Raising a lower bound one Pauli string at a time: one C–C π bond and one lone pair of the molecule C=CNN with its H5–C1–C2–N3 dihedral at 135°, in a state of higher spin

The molecule C₂H₆N₂ (SMILES C=CNN, with its heavy atoms numbered from the left), turned about its C1–C2 bond so that the dihedral H5–C1–C2–N3 is 135° (from 176°). Bond lengths in Å: C1–C2 1.33. We keep 4 electrons in 4 localized RHF/6-31G* orbitals, and freeze the other 28. Filled in the mean field: 1 = p(N3), 2 = π(C1–C2). Empty: 3 = π*(C1–C2), 4 = outer sp(N3). Outer orbitals lie beyond the valence shells.

Here we take a higher spin than the mean field has, and keep the same orbitals and geometry.

With 3 up and 1 down electron there are 16 determinants, which fit in 4 qubits. Qubits 1 and 2 say which orbital has no up electron, as 00, 10, 01 or 11 for orbitals 1 to 4, and qubits 3 and 4 say which holds the down electron. In Pauli strings, with rounded coefficients in millihartree and without its constant or any very small terms, H is defined as this sum:
−28 X1 + 192 Z1 − 14 X2 + 359 Z2 − 20 X3 − 175 Z3 + 24 X4 − 346 Z4 − 56 X1X2 − 30 X1Z2 + 18 Y1Y2 − 170 Z1Z2 + 9 X1X3 + 4 X1Z3 − 4 Z1X3 − 8 Z1Z3 + 6 X1X4 − 4 Z1X4 − 6 X2X3 − 4 X2Z3 − 11 X2X4 − 5 Z2Z4 + 31 X3X4 − 48 X3Z4 − 31 Y3Y4 + 16 Z3X4 + 169 Z3Z4 + 3 X1X2X3 − 5 X1Z2X3 + 6 X1X2X4 + 7 X1X2Z4 − 7 X1Z2X4 − 2 X1Z2Z4 + 3 X1X3X4 − 5 X1X3Z4 − 18 X1Y3Y4 + 7 X1Z3X4 + 23 X1Z3Z4 − 18 Y1Y2X3 − 15 Y1Y2Z3 − 15 Y1Y2X4 + 5 Y1Y2Z4 − 7 Z1X2X3 − 3 Z1X2Z3 − 23 Z1Z2X3 − 11 Z1Z2Z3 − 10 Z1X2X4 − 2 Z1X2Z4 − 31 Z1Z2X4 + 2 Z1Z2Z4 + 15 Z1Y3Y4 − 3 Z1Z3X4 − 11 Z1Z3Z4 − 6 X2X3X4 + 7 X2X3Z4 + 15 X2Y3Y4 − 10 X2Z3X4 − 31 X2Z3Z4 − 7 Z2X3X4 + 2 Z2X3Z4 − 5 Z2Y3Y4 − 2 Z2Z3X4 + 2 Z2Z3Z4 + 56 X1X2X3X4 − 18 X1X2X3Z4 + 16 X1X2Z3X4 + 14 X1X2Z3Z4 − 18 X1Z2X3X4 + 10 X1Z2X3Z4 + 4 X1Z2Y3Y4 − 11 X1Z2Z3X4 − 23 X1Z2Z3Z4 + 4 Y1Y2X3Z4 + 64 Y1Y2Y3Y4 − 9 Y1Y2Z3X4 − 38 Y1Y2Z3Z4 − 16 Z1X2X3X4 + 11 Z1X2X3Z4 + 9 Z1X2Y3Y4 − 15 Z1X2Z3X4 − 37 Z1X2Z3Z4 − 14 Z1Z2X3X4 + 23 Z1Z2X3Z4 + 38 Z1Z2Y3Y4 − 37 Z1Z2Z3X4 − 116 Z1Z2Z3Z4

E₀ is the lowest eigenvalue of this H. Its energy is linear in the moments, the expectation values of Pauli strings. As H is real, we can take the state to be real, so that strings with an odd number of Y's have moment zero. Minimizing ⟨H⟩ over all values of the moments that meet a chosen set of necessary conditions is a semidefinite program, and gives a lower bound (the moment or sum-of-squares hierarchy, or bootstrap).

The conditions that we impose are:
- Box bounds: every moment is within ±1.
- The square O†O has ⟨O†O⟩ ≥ 0 for every real combination O of the operators in a chosen basis, so that their moment matrix ⟨A†B⟩ is positive semidefinite. The basis can hold 1 and any string on one or two qubits, times i if it has an odd number of Y's. Products follow from X² = Y² = Z² = 1, XY = iZ, YZ = iX and ZX = iY. A moment enters the program when it first appears in H or in a condition, so a larger basis can bring new unknowns. So we test a candidate on the known part of its matrix, leaving out the operators whose products with it are new moments.

This H is small enough to diagonalize, so we do that first. To make a trial state, we take the main kets of the exact lowest state, and optimize and round their amplitudes. This trial state, which we don't normalize, gives an upper bound. Its kets give the qubits in order, with Z = 1 on 0 and Z = −1 on 1.
ψ = 200|1100⟩ + 53|1110⟩ − 12|0011⟩ − 11|0100⟩ + 6|0010⟩ − 5|0001⟩ + 5|1101⟩ − 5|1111⟩ − 4|0101⟩ − 4|0111⟩ + 2|0110⟩ − |1001⟩
Its energy is U ≈ −1207.295. By the gap we mean U minus the lower bound, and by a gain or loss a rise or fall of the lower bound. We also use E₀ to judge our progress and decide when to stop.

We start with these operators in the basis:
Basis: 1, X1, iY1, Z1, X2, iY2, Z2, X3, iY3, Z3, X4, iY4, Z4, X1X3, iX1Y3, X1Z3, iY1X3, Y1Y3, iY1Z3, Z1X3, iZ1Y3, Z1Z3, X2X4, iX2Y4, X2Z4, iY2X4, Y2Y4, iY2Z4, Z2X4, iZ2Y4, Z2Z4
The bound is then −1250.2.

At each step we look for single operators or small groups that would rule out the current minimizer, and shortlist them, mainly by cheap estimates that use ψ. We try each candidate by solving again, and keep the one that raises the bound most per operator. Those that we show or work through are picked afterwards: the winner, and a sample that favours large gains and violations. Choices are made before rounding, and ties or very near ties are broken arbitrarily. Gains, losses and computed bounds follow from the rounded gaps, so a very small gain or loss shows as zero. Moments, matrix entries, weights and other diagnostics are each rounded from unrounded values, so they can disagree in the last digits, or show as zero when small. Numbers are computed in floating point unless they are called proved. Proved bounds are rounded outwards, and the windows between them come from the printed numbers. By the minimizer we mean the optimal moments, taken near their analytic centre if they aren't unique.

The dual solution is a certificate: it writes ⟨H⟩ as the bound plus nonnegative terms, such as weighted squares. A term's slack is its value in ψ, so the slacks add up to the gap and show where the bound, or ψ, falls short. In a tight certificate, an operator's square can therefore have a large weight only if the operator nearly annihilates ψ. A certificate's split into squares isn't unique, so squares that we quote in different places can come from different splits.

Step 1. The gap is 42.9. We try 42 candidates.
Terms with most slack, taking at most one from each block: the square of Z4 + 0.65 Z3 + 0.43 Z2Z4 − 0.78 + … with weight 122 has 21.
The off-diagonal moments that lower the minimizer's energy most, relative to ψ, are ⟨Y1Y2Y3Y4⟩ = −0.44 (−0.10 in ψ; coefficient 64 in ⟨H⟩, counting every term with this moment), ⟨X1X2⟩ = 0.37 (0.02 in ψ; coefficient −56 in ⟨H⟩), ⟨X1X2X3X4⟩ = −0.42 (−0.12 in ψ; coefficient 56 in ⟨H⟩) and ⟨Y1Y2Z3Z4⟩ = 0.39 (0.01 in ψ; coefficient −38 in ⟨H⟩).
As a check, we then solve for each operator not yet in the basis, with these gains: X1X2 → 6.4; iX1Y2 → 1.7; X1Z2 → 2.5; iY1X2 → 0.6; Y1Y2 → 5.4; iY1Z2 → 1.5; Z1X2 → 1.4; iZ1Y2 → 0.9; Z1Z2 → 1.1; X1X4 → 4.7; iX1Y4 → 4.5; X1Z4 → 13.3; iY1X4 → 4.0; Y1Y4 → 2.7; iY1Z4 → 11.9; Z1X4 → 16.1; iZ1Y4 → 17.4; Z1Z4 → 32.8; X2X3 → 6.2; iX2Y3 → 6.7; X2Z3 → 10.1; iY2X3 → 7.7; Y2Y3 → 5.0; iY2Z3 → 8.7; Z2X3 → 15.5; iZ2Y3 → 17.2; Z2Z3 → 35.8; X3X4 → 11.9; iX3Y4 → 18.6; X3Z4 → 21.2; iY3X4 → 18.6; Y3Y4 → 12.1; iY3Z4 → 21.3; Z3X4 → 19.6; iZ3Y4 → 16.0; Z3Z4 → 33.3.
The best of these is also the best of our candidates. We keep Z2Z3. To see why Z2Z3 and Z1Z3 go together, note that Z2Z3|1100⟩ = Z1Z3|1100⟩. So this ket of ψ is annihilated by Z2Z3 − Z1Z3. Its square averages to 0.015 in ψ, against 1.0 for Z2Z3 alone. The new certificate has Z2Z3 in the square of Z2Z3 − 0.89 Z1Z3 + 0.79 Z2Z4 − 0.35 Z2 + …, with weight 73.

If a square averages to −v at the minimizer, forcing it up to zero should raise the bound by about kv²/2, where k is its stiffness. A new operator often gains more than that, since it allows other squares too. One extra solve gives the stiffness of every square: 1/k = gᵀ(∇²Φ)⁻¹g, where g is the gradient of that average with respect to the independent moments, and Φ = −μ Σ log det is the interior-point solver's barrier, summed over the blocks and scalar inequalities, at the central path's point with μ = gap/200.

Step 2. The gap is 7.10. We try 41 candidates, and show 11.
Terms with most slack: the square of Z3 + 0.8 Z4 + 0.44 iY4 − 1.13 + … with weight 38 has 2.6.
The minimizer has ⟨Z3Z4⟩ = 0.719 (0.87 in ψ), ⟨Z3⟩ = 0.829 and ⟨Z4⟩ = 0.953. For O = Z3 + Z4 − Z3Z4 − 1,
⟨O†O⟩ = 4 + 4⟨Z3Z4⟩ − 4⟨Z4⟩ − 4⟨Z3⟩ = 4.00 + 2.88 − 3.81 − 3.32 = −0.25, against 0.068 in ψ.
Adding Z3Z4 would give the enlarged matrix the lowest eigenvalue −0.11, whose eigenvector's square has stiffness 330, which suggests a gain of 2.0. It gains 4.04.
Gains from other candidates: iY1X2 → 0.36; Z1Z2 → 0.56; Z1X4 → 1.83; Z1Z4 → 3.96; Z2X3 → 0.92; iZ2Y3 → 0.78; X3X4 and Z3Z4 → 4.99; iX3Y4 and Z3Z4 → 4.83; iY3X4 → 3.13; Z3X4 → 2.23.
We keep Z3Z4. Note that Z3Z4|1100⟩ = Z4|1100⟩. So this ket of ψ is annihilated by Z3Z4 − Z4. Its square averages to 0.28 in ψ, against 1.0 for Z3Z4 alone. The new certificate has Z3Z4 in the square of Z3Z4 + 0.85 X1X3 − 0.74 Z4 − 0.71 iY1 + …, with weight 31.

Step 3. The gap is 3.06. We try 39 candidates, and show 7.
Terms with most slack: the square of Z4 − 0.85 X1X3 − 0.79 Z3Z4 + 0.72 Z2Z4 + … with weight 28 has 1.4.
The minimizer has ⟨Z3Z4⟩ = 0.8264 (0.87 in ψ), ⟨Z1Z2⟩ = 0.9802 and ⟨Z1Z2Z3Z4⟩ = 0.8519. For O = Z1Z3 + Z1Z4 − Z2Z3 − Z2Z4,
⟨O†O⟩ = 4 + 4⟨Z3Z4⟩ − 4⟨Z1Z2⟩ − 4⟨Z1Z2Z3Z4⟩ = 4.000 + 3.306 − 3.921 − 3.408 = −0.023, against 0.051 in ψ.
Adding Z1Z4 would give eigenvalue −0.022 and stiffness 3900, so we expect 0.94. It gains 1.47.
Gains from other candidates: X1Z4 → 0.98; Y1Y4, X2X3 and iY2X3 → 1.41; Y2Y3 → 0.36; X3X4 → 0.95; iX3Y4 → 0.79; Y3Y4 → 0.88.
We keep Z1Z4. Note that Z1Z4|1100⟩ = Z2Z4|1100⟩. So this ket of ψ is annihilated by Z1Z4 − Z2Z4. Its square averages to 0.015 in ψ, against 1.0 for Z1Z4 alone. The new certificate has Z1Z4 in the square of Z2Z4 − 0.97 Z1Z4 − 0.8 Z1Z3 + 0.72 Z2Z3 + …, with weight 37.

Step 4. The gap is 1.585. We try 38 candidates, and show 8.
Terms with most slack: the square of Z3Z4 + 0.89 X1X3 − 0.79 iY1 + 0.73 X1 + … with weight 24 has 0.52.
Off the diagonal, the energy is lowered most by ⟨Y3Y4⟩ = 0.09 (0.05 in ψ; coefficient −31 in ⟨H⟩), ⟨Y1Y2Z3Z4⟩ = 0.038 (0.011 in ψ; coefficient −38 in ⟨H⟩) and ⟨X3X4⟩ = −0.065 (−0.034 in ψ; coefficient 31 in ⟨H⟩).
add | lowest eigenvector of the enlarged matrix | eigenvalue −v | eigenvector's square in ψ | k | kv²/2 | gain
X1X2 | 0.4 Z3Z4 + 0.4 Z2Z3 − 0.3 iY3 + 0.09 X1X2 + … | −0.0051 | 0.0067 | 5300 | 0.069 | 0.185
iZ1Y2 | 0.4 Y2Y4 + 0.3 X2 + 0.3 Y1Y3 + 0.3 iZ1Y2 + … | −0.0024 | 0.0033 | 19000 | 0.055 | 0.120
iX1Y4 | 0.4 Z1Z4 − 0.3 iX1Y3 + 0.3 X2Z4 + 0.1 iX1Y4 + … | −0.015 | 0.0053 | 3400 | 0.38 | 0.571
Y1Y4 | 0.4 Z1Z4 − 0.3 Z1 − 0.3 iX1Y3 − 0.2 Y1Y4 + … | −0.015 | 0.0056 | 3300 | 0.37 | 0.565
Z1X4 | 0.4 Z2X4 − 0.4 iX2Y4 − 0.4 Z1X4 − 0.4 Y2Y4 + … | −0.0068 | 0.0015 | 13000 | 0.30 | 0.619
iZ1Y4 | 0.5 iZ2Y4 − 0.4 X2X4 − 0.4 iZ1Y4 − 0.3 iX2Y4 + … | −0.0080 | 0.0013 | 9600 | 0.31 | 0.554
Z2X3 | 0.5 Z2X3 − 0.4 Z2Z4 − 0.3 Z1X3 + 0.3 Z1Z4 + … | −0.0054 | 0.0023 | 7500 | 0.11 | 0.259
Y3Y4 | 0.4 Z3Z4 − 0.3 Z4 − 0.1 Y3Y4 + 0.4 + … | −0.012 | 0.0047 | 3700 | 0.27 | 0.489
We keep Z1X4. Note that Z1X4|1100⟩ = Z2X4|1100⟩. So this ket of ψ is annihilated by Z1X4 − Z2X4. Its square averages to 0.015 in ψ, against 1.0 for Z1X4 alone. The new certificate has Z1X4 in the square of Y2Y4 + 0.79 iX2Y4 − 0.68 iY2X4 − 0.54 Z2X4 + 0.37 Z1X4 + …, with weight 72.

Step 5. The gap is 0.966. We try 37 candidates, and show 7.
Terms with most slack: the square of Z2X4 − 0.99 X1X3 − 0.96 X2X4 − 0.74 X4 + … with weight 25 has 0.26.
Off the diagonal, the energy is lowered most by ⟨Y3Y4⟩ = 0.084 (0.055 in ψ; coefficient −31 in ⟨H⟩), ⟨X3X4⟩ = −0.059 (−0.034 in ψ; coefficient 31 in ⟨H⟩), ⟨Y1Y2Z3Z4⟩ = 0.028 (0.011 in ψ; coefficient −38 in ⟨H⟩) and ⟨X1X2X3X4⟩ = −0.130 (−0.122 in ψ; coefficient 56 in ⟨H⟩).
add | eigenvector | −v | in ψ | k | kv²/2 | gain
iY1Z2 | 0.4 iY1Z2 − 0.4 Y1Y3 + 0.3 X1 − 0.3 iY1Z3 + … | −0.0024 | 0.0020 | 17000 | 0.049 | 0.102
X1Z4 | 0.5 X1Z4 − 0.4 iX1Y3 − 0.4 X1X3 − 0.4 X1 + … | −0.0065 | 0.0013 | 9500 | 0.20 | 0.321
iY2Z3 | 0.5 X2X4 + 0.4 X1X3 − 0.3 Y2Y4 − 0.2 iY2Z3 + … | −0.0064 | 0.0018 | 11000 | 0.23 | 0.324
X3X4 | 0.5 Z3Z4 − 0.3 Z2 + 0.1 X3X4 + 0.4 + … | −0.0095 | 0.0031 | 5000 | 0.23 | 0.396
iY3X4 | 0.5 Z3Z4 − 0.3 Z2 − 0.1 iY3X4 + 0.4 + … | −0.010 | 0.0031 | 4900 | 0.25 | 0.374
Y3Y4 | 0.5 Z3Z4 + 0.3 Z2Z4 − 0.1 Y3Y4 + 0.4 + … | −0.010 | 0.0029 | 4800 | 0.24 | 0.400
iZ3Y4 | 0.5 Z3Z4 + 0.3 Z2Z4 + 0.2 iZ3Y4 + 0.4 + … | −0.0087 | 0.0019 | 6300 | 0.24 | 0.353
We keep Y3Y4.

Step 6. The gap is 0.566. We try 36 candidates, and show 6.
Terms with most slack: the square of Z2Z4 − 0.77 X2X4 − 0.61 iX2Y4 + 0.55 iY2X4 + … with weight 37 has 0.21.
Off the diagonal, the energy is lowered most by ⟨Y1Y2Z3Z4⟩ = 0.024 (0.011 in ψ; coefficient −38 in ⟨H⟩), ⟨Y3Y4⟩ = 0.066 (0.055 in ψ; coefficient −31 in ⟨H⟩) and ⟨X1X2X3X4⟩ = −0.127 (−0.122 in ψ; coefficient 56 in ⟨H⟩).
add | eigenvector | −v | in ψ | k | kv²/2 | gain
X1X2, iX3Y4, iY3X4 | 0.5 Y3Y4 − 0.3 iX3Y4 − 0.3 X4 − 0.3 Z3Z4 + … | −0.0082 | 0.00063 | 4000 | 0.13 | 0.331
iX1Y4 | 0.3 X1X3 + 0.3 X2X4 − 0.3 Y1Y3 − 0.1 iX1Y4 + … | −0.0045 | 0.00063 | 9500 | 0.10 | 0.140
X1Z4 | 0.5 X1Z4 − 0.5 X1X3 − 0.3 iX1Y3 − 0.3 X1 + … | −0.0049 | 0.0011 | 11000 | 0.13 | 0.253
iY1Z4 | 0.5 Y1Y3 − 0.5 iY1X3 + 0.4 iY1Z4 − 0.3 iY1 + … | −0.0038 | 0.0012 | 17000 | 0.12 | 0.244
iX2Y3 | 0.5 X2X4 − 0.4 Y2Y4 + 0.4 X1X3 − 0.07 iX2Y3 + … | −0.0027 | 0.00061 | 25000 | 0.091 | 0.123
Z3X4 | 0.3 Z3X4 − 0.3 X2X4 − 0.3 Z2Z4 + 0.3 iY2X4 + … | −0.0013 | 0.0016 | 40000 | 0.034 | 0.054
We keep X1Z4. Note that X1Z4|1100⟩ = X1|1100⟩. So this ket of ψ is annihilated by X1Z4 − X1. Its square averages to 0.023 in ψ, against 1.0 for X1Z4 alone. The new certificate has X1Z4 in the square of iX1Y3 + 0.92 X1X3 + 0.88 Y1Y3 − 0.78 X1Z4 + 0.63 X1 + …, with weight 23, and its cross terms with X1Z4 supply −34 of the coefficient −48 of ⟨X3Z4⟩ in ⟨H⟩.

Step 7. The gap is 0.313. We try 35 candidates, and show 8.
Off the diagonal, the energy is lowered most by ⟨Y1Y2Z3Z4⟩ = 0.017 (0.011 in ψ; coefficient −38 in ⟨H⟩), ⟨Y3Y4⟩ = 0.062 (0.055 in ψ; coefficient −31 in ⟨H⟩), ⟨Z1X2X3Z4⟩ = −0.022 (−0.006 in ψ; coefficient 11 in ⟨H⟩) and ⟨X3X4⟩ = −0.039 (−0.034 in ψ; coefficient 31 in ⟨H⟩).
add | eigenvector | −v | in ψ | k | kv²/2 | gain
X1X2 | 0.5 Z2Z4 + 0.2 Z2Z3 + 0.03 X1X2 + 0.5 + … | −0.00039 | 0.00040 | 110000 | 0.008 | 0.024
Z1Z2 | 0.5 Z1Z2 + 0.4 Z2Z3 + 0.3 Z1Z4 − 0.3 + … | −0.0016 | 0.00053 | 18000 | 0.023 | 0.040
iX1Y4 | 0.3 X1X3 − 0.3 Y1Y3 − 0.3 Z2Z3 − 0.1 iX1Y4 + … | −0.0029 | 0.00026 | 17000 | 0.071 | 0.102
iY1X4, Y1Y4, Y2Y3 | 0.4 Y2Y4 − 0.4 Y1Y4 + 0.3 iY1X4 − 0.3 X1X3 + … | −0.0043 | 0.00019 | 6800 | 0.063 | 0.184
Y1Y4 | 0.3 iY2Z4 − 0.3 Z2Z3 − 0.3 Y1Y3 + 0.1 Y1Y4 + … | −0.0028 | 0.00035 | 16000 | 0.063 | 0.091
X2X3 | 0.4 X1X3 + 0.4 X2X4 − 0.4 Y2Y4 + 0.07 X2X3 + … | −0.0022 | 0.00019 | 41000 | 0.10 | 0.107
iX2Y3 | 0.4 X2X4 + 0.4 X1X3 − 0.4 Y2Y4 − 0.06 iX2Y3 + … | −0.0021 | 0.00023 | 40000 | 0.088 | 0.106
iY2X3 | 0.4 X1X3 + 0.4 X2X4 − 0.4 Y2Y4 + 0.07 iY2X3 + … | −0.0023 | 0.00019 | 39000 | 0.10 | 0.120
We keep iY2X3.

With 7 operators added, the bound is −1207.488 and the gap is 0.193. We stop here, because little is left to gain in this way.

Putting every allowed operator into the basis would leave a gap of 0.128.

The sum-of-squares certificate for the conditions that we chose, rounded to rational numbers and verified in exact arithmetic, proves E₀ ≥ −1207.489. These are some of its main squares:
weight | operator | slack
105 | Y2Y4 + 0.73 iX2Y4 − 0.72 iY2X4 + 0.47 X2X4 + … | 0.021
86 | Z2Z4 − 0.59 Z1Z4 + 0.43 X2Z4 − 0.43 Z1Z3 + … | 0.050
65 | X2X4 + 0.58 iX2Y4 + 0.44 X1X3 − 0.39 iY2X4 + … | 0.027
55 | iX1Y3 + 0.84 X1X3 + 0.8 Y1Y3 − 0.59 iY1X3 + … | 0.012
27 | X2Z4 − 0.84 iY2 − 0.61 iY2Z4 − 0.48 iY1 + … | 0.027
19 | Z2X4 − 0.85 iY4 − 0.65 Z1Z4 − 0.63 Z1Z3 + … | 0.015

With the trial state, we have proved −1207.489 ≤ E₀ ≤ −1207.295, a window of 0.194. Our earlier diagonalization gave E₀ ≈ −1207.423, so the lower bound is off by 0.066 and the upper by 0.128.